Heat-bath dynamics of an Ising chain with a three-spin coupling

Each site of an infinite chain has a spin + or −. A configuration's weight has a factor 2 for each triple of consecutive spins whose product is +, 1/2 for each pair of equal neighbours and 2 for each + spin. At rate 1 each site is redrawn given all the others. Bound the generator's gap Δ in equilibrium.

All bounds are rounded outwards (lower ones down, upper ones up), and net rates are rounded down. The percentage width comes from the printed bounds, as does the percentage after “at least”, which is rounded down.

Minus the generator is H = Σhᵢ, with projectors hᵢ = 1 − (conditional average over site i). In each context, with a dot for that site, the odds of +:− are
4:1 in ++·++ ++·−− +−·−+ −−·++
1:1 in ++·+− ++·−+ +−·++ −+·++ −+·−− −−·+−
1:4 in +−·+− −+·+− −+·−+
16:1 in +−·−− −−·−+
64:1 in −−·−−

Path coupling gives Δ ≥ κ if a one-site difference between two copies always heals faster, by κ, than it spreads. It spreads to a neighbour at the difference of that neighbour's two flip rates. The worst contexts, one for each net rate:
context | healing rate | spreading rates at offsets −2,−1,1,2 | net
++−+·−+−+ | 1 | 3/10, 63/85, 3/10, 12/85 | −41/85
++−−·−−−− | 1 | 3/10, 63/85, 63/130, 48/1105 | −37/65
+++−·+−++ | 1 | 3/10, 3/10, 63/85, 3/10 | −109/170
++−−·−−−+ | 1 | 3/10, 63/85, 63/130, 12/85 | −0.667
++−−·−−++ | 1 | 3/10, 63/85, 63/85, 3/10 | −92/85
So it fails.

H² is H plus anticommutators, and only nearby ones can be negative. They obey {hᵢ,hⱼ} ≥ −c(hᵢ + hⱼ), with c the largest canonical correlation below 1 between the two sites, given the rest. The leading cases at each distance, one for each nonzero value:
context | joint weights | c²
++··++ | [[4,1], [1,1]] | 3²/(5·2·5·2) = 9/100
++··−− | [[16,4], [16,1]] | 48²/(20·17·32·5) = 18/425
+−··−+ | [[4,16], [16,1]] | 252²/(20·17·20·17) = 3969/7225
+−··−− | [[16,16], [64,1]] | 1008²/(32·65·80·17) = 3969/11050
−−··−− | [[64,64], [64,1]] | 4032²/(128·65·128·65) = 3969/16900
++·+·++ | [[4,1], [1,1]] | 3²/(5·2·5·2) = 9/100
++·−·−+ | [[16,4], [16,1]] | 48²/(20·17·32·5) = 18/425
++·−·−− | [[64,4], [64,1]] | 192²/(68·65·128·5) = 72/5525
+−·−·−+ | [[64,16], [16,1]] | 192²/(80·17·80·17) = 0.0199
+−·−·−− | [[256,16], [64,1]] | 768²/(272·65·320·17) = 0.00613
−−·−·−− | [[1024,64], [64,1]] | 3072²/(1088·65·1088·65) = 0.00189
So c ≤ 63/85 and 0.3 at distances 1 and 2: H² ≥ (1 − 2Σc)H has coefficient −92/85 and fails.

The transfer matrix on ++, +−, −+, −− is [[4,2,0,0], [0,0,4,2], [2,4,0,0], [0,0,8,1]]/2. From 2x⁴ − 5x³ − 6x² + 18 = 0 its top eigenvalue is 3.164, with left vector (1, 1.052, 1.164, 0.3948) and right (1, 1.164, 1.052, 1.579). Unrounded, these give P(+++) = 0.155, P(++−) = 0.0903, P(+−+) = 0.172, P(+−−) = 0.129, P(−++) = 0.0903, P(−+−) = 0.210, P(−−+) = 0.129, P(−−−) = 0.0242, which add up to 1 before rounding.

Upper bounds. A test function Σₓe^(ikx)uₓ gives Δ ≤ f/S, its Dirichlet form over its variance, per site. Below, [w] is 1 where the string w occurs and 0 elsewhere. For u = spin at k = π, f sums probability × rate × |change|² over one direction of each move that contributes: ++(−→+)++ 0.01550 × 4/5 × 4; ++(−→+)+− 0.03610 × 1/2 × 4; ++(−→+)−+ 0.03262 × 1/2 × 4; ++(−→+)−− 0.006122 × 4/5 × 4; −+(−→+)++ 0.03610 × 1/2 × 4; −+(−→+)+− 0.08403 × 1/5 × 4; −+(−→+)−+ 0.07594 × 1/5 × 4; −+(−→+)−− 0.01425 × 1/2 × 4; +−(−→+)++ 0.03262 × 1/2 × 4; +−(−→+)+− 0.07594 × 1/5 × 4; +−(−→+)−+ 0.01715 × 4/5 × 4; +−(−→+)−− 0.003220 × 16/17 × 4; −−(−→+)++ 0.006122 × 4/5 × 4; −−(−→+)+− 0.01425 × 1/2 × 4; −−(−→+)−+ 0.003220 × 16/17 × 4; −−(−→+)−− 0.0006043 × 64/65 × 4. S is the Fourier sum of the covariances at all distances, and both come from unrounded values. The best few distinct bounds from each length of string, with k the best multiple of π/2 or π/3 for each u:
u | mean | covariance at distance 0, 1, … | k | S | f | Δ ≤
spin | 0.0924 | 0.991, −0.211, 0.114 | π | 1.478 | 0.6909 | 0.468
[+−] | 0.301 | 0.210, −0.0904, 0.0297 | π | 0.419 | 0.260 | 0.621
[−−] | 0.153 | 0.130, 0.000751, −0.0196 | 2π/3 | 0.1864 | 0.1074 | 0.577
[+−+] | 0.172 | 0.142, −0.0295, 0.0391 | π | 0.3200 | 0.1893 | 0.592
[−+−] | 0.210 | 0.166, −0.0442, 0.0398 | π | 0.3016 | 0.1683 | 0.559
[+−−+] | 0.109 | 0.0968, −0.0118, −0.0118, 0.0156 | 2π/3 | 0.1578 | 0.09019 | 0.572
Optimizing u on 3, 4, 5, 7, 9 sites (4, 8, 16, 64, 256 parameters, 0.6 s) gives Δ ≤ 0.3753, 0.3728, 0.3722, 0.3721, 0.3720 at k = 37π/48.

Lower bounds. Let εₘ be the least nonzero level of m consecutive terms with the worst fixed boundary. Terms more than 2 apart commute, so their products are ≥ 0, and ‖h‖ ≤ 1. Squaring the block and adding its translates, as Knabe did, then gives Δ ≥ (mεₘ − 2²)/(m − 2), which no length below makes positive. A semidefinite program also finds a γ for which H² − γH splits into positive m-term pieces and positive distant products, so Δ ≥ γ.
m | largest matrix | εₘ ≥ | that boundary | unknowns in the program | γ | seconds
3 | 8 | 0.3013 | +−…−+ | 96 | 0.339 | 0.06
4 | 16 | 0.3207 | +−…−+ | 448 | 0.3658 | 0.2
5 | 32 | 0.3288 | +−…−+ | 1920 | 0.3696 | 2
6 | 64 | 0.3228 | +−…−+ | – | not run | 0.04
7 | 128 | 0.3254 | +−…−+ | – | not run | 0.09
8 | 256 | 0.3323 | +−…−+ | – | not run | 0.5

So 0.3696 ≤ Δ ≤ 0.3720, a width of 0.65% of the upper bound. The level ε₈ ≤ 0.3324, with 17, 20, 10, 3, 3, 10, 20, 17% of its energy on successive terms, lies at least 10% below Δ: the ends put it inside the bulk gap.